Random isotopes in a harmonic triangular lattice: the zero-point energy

Atoms of mass 1 (A) and 1/2 (B) on an infinite triangular lattice with A atoms on one sublattice and B atoms on the other two move in two dimensions. A spring along the unit vector d costs ½K(d·(x_i − x_j))², with K = 1 to first neighbours (3 springs per atom). Independently, with probability 1/4, each B atom has its mass multiplied by 4.
Bound the quantum ground-state energy per atom, e, with ħ = 1.

Bounds and ranges, including those in percent, are rounded outwards (lower ends down, upper ends up). Gaps and other percentages come from the printed bounds.

Let ξ = 1 or 1/4 be the factor on a B atom's inverse mass, so that ξ_k = ⟨ξᵏ⟩ = 13/16, 49/64, 193/256, 769/1024. With D the force-constant matrix in mass-weighted coordinates, e = ½ tr √D per atom. This is 2.095022 to 2.095311 if every ξ = 1, and 1.321265 to 1.321443 if every ξ = 1/4. It is jointly concave in the ξ's and, as a trace norm, jointly convex in their square roots. By Jensen's inequality, the uniform crystal with ξ = 13/16 gives e ≤ 1.94152, and that with ξ = 49/64 = ⟨√ξ⟩² gives e ≥ 1.90019. With Φ the force constants, D has the spectrum of D′ = √Φ M⁻¹ √Φ, which is linear in the ξ's. Raising one ξ lowers D′^(−1/2), and with it the slope of e in any other, so e is also concave in the probability. Two pure domains thus give e ≥ 3/4 × 2.095022 + 1/4 × 1.321265 ≥ 1.90158.

At most μ₀ = 2 modes per atom can have ω > 0. The moments μ_k = tr Dᵏ per atom are sums over closed walks on the atoms. Staying has the matrix weight Σ K ddᵀ/m, and stepping along a spring −K ddᵀ/m. Using one B atom j times brings a factor ξ_j:
μ₁ = 2 + 8ξ₁ = 17/2
μ₂ = 6 + 8ξ₁ + 48ξ₂ + 8ξ₁² = 1745/32
μ₃ = 18 + 36ξ₁ + 72ξ₂ + 6ξ₁² + 288ξ₃ + 144ξ₁ξ₂ = 52869/128
μ₄ = 54 + 144ξ₁ + 312ξ₂ + 58ξ₁² + 576ξ₃ + 192ξ₁ξ₂ + 8ξ₁³ + 1728ξ₄ + 1152ξ₁ξ₃ + 608ξ₂² + 32ξ₁²ξ₂ = 865807/256

Now 2e sums ω over the modes, and μ_k sums ω²ᵏ. By Hölder's inequality, e ≤ ½√(μ₀μ₁) ≤ 2.0616 and e ≥ ½√(μ₁³/μ₂) ≥ 1.6779. Polynomials that are nonnegative for ω ≥ 0 and have no odd power beyond ω, summed over the modes, do better:
(ω − 1.5)²(ω − 3)²(ω² + 9ω + 24.75) = ω⁶ − 27ω⁴ + 379.6875ω² − 820.125ω + 501.1875 ≥ 0, so 1640.25e ≤ 501.1875μ₀ + 379.6875μ₁ − 27μ₂ + μ₃, or e ≤ 1.9329.
ω(ω − 2)²(ω − 3)²(31ω³ + 310ω² + 1111ω + 1500) = 31ω⁸ − 842ω⁶ + 8623ω⁴ − 50004ω² + 54000ω ≥ 0, so 108000e ≥ 50004μ₁ − 8623μ₂ + 842μ₃ − 31μ₄, or e ≥ 1.8309.

Such polynomials with n double roots need the moments up to μ_2n, and the best roots are Gauss nodes. The moments are exact, from an expansion in the fluctuations of ξ with the listed number of terms.
n | μ_2n/μ_(2n−1) | terms | e ≥ | e ≤ | gap/upper bound | seconds from n − 1 to n
2 | 8.19 | 1230 | 1.840 | 1.930 | 4.7% | 0.007
3 | 8.77 | 6372 | 1.878 | 1.913 | 1.8% | 0.02
4 | 9.05 | 30366 | 1.8905 | 1.9078 | 0.91% | 0.1
5 | 9.21 | 137772 | 1.8962 | 1.9058 | 0.50% | 0.6
6 | 9.32 | 604422 | 1.8989 | 1.9049 | 0.31% | 2
7 | 9.40 | 2611416 | 1.90042 | 1.90436 | 0.21% | 7
The moments haven't caught up with the lower bound from uniform crystals, and 1.90158 ≤ e ≤ 1.90436.

The random mixture lies at most 0.15% above two pure domains. At other probabilities, with n = 6 or the domains for the lower bound:
probability | μ₁ | μ₂ | e ≥ | e ≤ | excess over domains
0.1 | 9.4 | 63.745 | 2.01764 (domains) | 2.01992 | at most 0.12%
0.5 | 7 | 39.625 | 1.7081 (domains) | 1.7122 | at most 0.24%
0.75 | 5.5 | 25.28125 | 1.5147 (domains) | 1.5183 | at most 0.24%
0.9 | 4.6 | 16.945 | 1.39864 (domains) | 1.40122 | at most 0.19%